Barta's bound for the XXZ model on a triangulated polyhedron with 15 vertices

For 15 spins 1/2, H = Σ (−SᵢˣSⱼˣ − SᵢʸSⱼʸ − 0.5 SᵢᶻSⱼᶻ) over 39 bonds: the path 1–2–…–15, 1–3, 1–4, 1–5, 1–6, 2–6, 2–8, 2–9, 3–9, 3–10, 4–10, 4–14, 5–7, 5–13, 5–14, 6–8, 7–12, 7–13, 8–11, 8–12, 9–11, 10–14, 10–15, 11–15, 12–15, 13–15. Bound the lowest energy E with total Sᶻ = 1/2, and the step from E to the lowest energy with Sᶻ = 3/2.

Bounds are rounded outwards (lower ones down, upper ones up) unless marked “about”, and the stars' minima are rounded down. Errors and the step's range come from the printed bounds.

Every exchange element is −1/2, though the graph has odd loops, so E ≥ min Hψ/ψ for any ψ > 0 on the 6435 configurations with 7 spins down. If a counts antiparallel bonds, ψ = 1 has Hψ/ψ = −4.875 − 0.25a. As a is at most 26 and averages 39×2×7×8/(15×14) = 104/5, −11.375 ≤ E ≤ −10.075.

Take ψ = tᵃ with t = 1.04. Exchanging an antiparallel bond's spins adds −½t^(the change in a) to the diagonal energy. The worst configuration at each a:
a | configurations | down spins of the worst | Hψ/ψ
26 | 63 | {2,4,5,8,10,11,13} | 1.625 − ½(4 + 8t⁻¹ + 8t⁻² + 4t⁻³ + 2t⁻⁴) ≥ −10.553
25 | 306 | {2,3,5,7,10,11,13} | 1.375 − ½(t + 7 + 9t⁻¹ + 5t⁻² + t⁻³ + 2t⁻⁴) ≥ −10.583
24 | 609 | {1,3,6,7,10,11,13} | 1.125 − ½(3t + 8 + 7t⁻¹ + 5t⁻² + t⁻³) ≥ −10.557
23 | 858 | {1,4,5,8,9,11,13} | 0.875 − ½(t² + 6t + 9 + 4t⁻¹ + 3t⁻²) ≥ −10.596
22 | 972 | {1,3,5,9,11,12,13} | 0.625 − ½(2t² + 8t + 10 + 2t⁻¹) ≥ −10.579
21 | 942 | {4,5,6,7,9,10,11} | 0.375 − ½(2t³ + 6t² + 4t + 5 + 4t⁻¹) ≥ −10.498
20 | 837 | {4…8,10,11} | 0.125 − ½(2t⁴ + 2t³ + 4t² + 6t + 4 + 2t⁻¹) ≥ −10.415
19 | 648 | {1,2,3,4,12,13,15} | −0.125 − ½(2t⁴ + 4t³ + 6t² + 4t + 3) ≥ −10.370
18 | 489 | {5…11} | −0.375 − ½(4t⁴ + 2t³ + 4t² + 8t) ≥ −10.163
17 | 282 | {1,4…8,11} | −0.625 − ½(2t⁵ + 3t⁴ + 2t³ + 5t² + 3t + 1 + t⁻²) ≥ −9.948
16 | 192 | {1,3,4,5,7,12,13} | −0.875 − ½(2t⁵ + 4t⁴ + 4t³ + 6t²) ≥ −9.926
15 | 90 | {1,4…8,12} | −1.125 − ½(3t⁵ + 4t⁴ + 2t³ + 4t² + t + 1) ≥ −9.598
14 | 84 | {1,2,3,6,7,8,12} | −1.375 − ½(3t⁵ + 4t⁴ + 3t³ + 3t² + 1) ≥ −9.350
13 | 42 | {1,2,4…8} | −1.625 − ½(4t⁵ + 4t⁴ + 2t³ + 2t² + 1) ≥ −9.105
12 | 21 | {2,6,7,8,9,11,12} | −1.875 − ½(4t⁵ + 8t⁴) ≥ −8.988
So E ≥ −10.596. Raising t worsens the row a = 22, and lowering it a = 23. Numerically, those values of a hold 17% and 17% of the true state's weight.

For comparison, a star of d bonds with Sᶻ = m has its lowest level at −Δ/4 − ½√((d+1)²/4 + (Δ² − 1)m²) if |m| ≤ (d − 1)/2, where Δ = −0.5 is the zz coupling. Its polarized states, at Δd/4, lie higher. H is half the sum of the stars of 5 and 6 bonds around every site, with the minima 0.125 − 6/4 and 0.125 − ½√(3.5² − 0.75×0.5²), so E ≥ ½(−12×1.375 − 3×1.612) = −10.668.

The eigenvector certifies −10.19310 ≤ E ≤ −10.19309. Barta's and Rayleigh's bounds, each optimized, with parameters counted after symmetry and errors relative to that upper end:
  tᵃ (1 parameter): −10.595 (3.9%) and −10.182 (0.11%)
  a factor per bond and site (7 parameters): −10.534 (3.3%) and −10.1834 (0.095%)
  + pairs at distance 2 (14 parameters, 0.2 s): −10.225 (0.31%) and −10.19305 (<0.001%)
  + all pairs (14 parameters): −10.225 (0.31%) and −10.19305 (<0.001%)
Rayleigh's best t is about 1.066, and at its unrounded value Barta's bound is about −10.9.

With 6 spins down, such functions give [−10.034, −9.99913]. So by them alone the step lies between −10.034 + 10.19305 = 0.15905 and −9.99913 + 10.225 = 0.22587. That sector's eigenvector certifies [−9.99918, −9.99917], and the two eigenvectors narrow the difference to [0.19391, 0.19393].